The saturation field of the spin-(2, 1) Heisenberg chain

Each cell n ∈ ℤ has spins aₙ and bₙ of lengths 2 and 1 (ħ = 1), and

H = H₀ − h Sᶻ_total, with H₀ = Σₙ [aₙ·bₙ + bₙ·aₙ₊₁].

Bracket h_sat, the least h at which the polarized state is a ground state.

Upper bounds are rounded up, after adding a tiny safety margin.

The polarized state has ⟨H₀⟩ = 4 per cell. A magnon (one spin lowered by a step) of momentum k costs an eigenvalue of h + T, where the Hermitian matrix T has

T_aa = −2, T_bb = −4, T_ab = √2 (1 + e^(−ik)).

With u = cos k, det(h + T) = h² − 6h − 4u + 4. This is h(h − 6) at k = 0 and (h − 4)(h − 2) at k = π. Over all k, the largest root in h occurs at k = 0. Below it a magnon lowers the energy, so h_sat ≥ h₁ = 6, where det(h + T) = −4(u − 1).

For each spin let ν = s − Sᶻ and β = S⁺/√(2s). Then, summing the quadratic form over sites, H = const + β†(h + T)β + V, with

V = Σₙ [ν(aₙ)ν(bₙ) + ν(bₙ)ν(aₙ₊₁) + (h − 2) ν(aₙ)(ν(aₙ) − 1)/4 + (h − 4) ν(bₙ)(ν(bₙ) − 1)/2].

At h = 6, with |A|² = A†A, β†(h + T)β = Σₙ [(1/2) |a⁺ₙ + b⁺ₙ|² + (1/2) |b⁺ₙ + a⁺ₙ₊₁|²]. Every part is nonnegative at h₁, so h_sat = h₁ exactly.

For comparison, H is the sum of the translates of

K = a₂·b₂ + b₁·a₂ − h[aᶻ₂ + (1/2) (bᶻ₁ + bᶻ₂)],

whose polarized state lies below all its states with 1, 2, 3 and 4 magnons beyond h ≈ 6.00000, 5.414, 4.878 and 4.406 respectively (no larger number needs more than the highest of these), so h_sat ≤ 6.00001.

With coupling g on bₙ·aₙ₊₁, the cluster a₁…a₃ confirms each h₁ as h_sat to 0.00001:

g | h₁ | reached at
−1 | 2√2 ≈ 2.8284 | k = π
0.25 | 3.75 | k = 0
0.5 | 4.5 | k = 0
1.5 | 7.5 | k = 0
2 | 9 | k = 0
3 | 12 | k = 0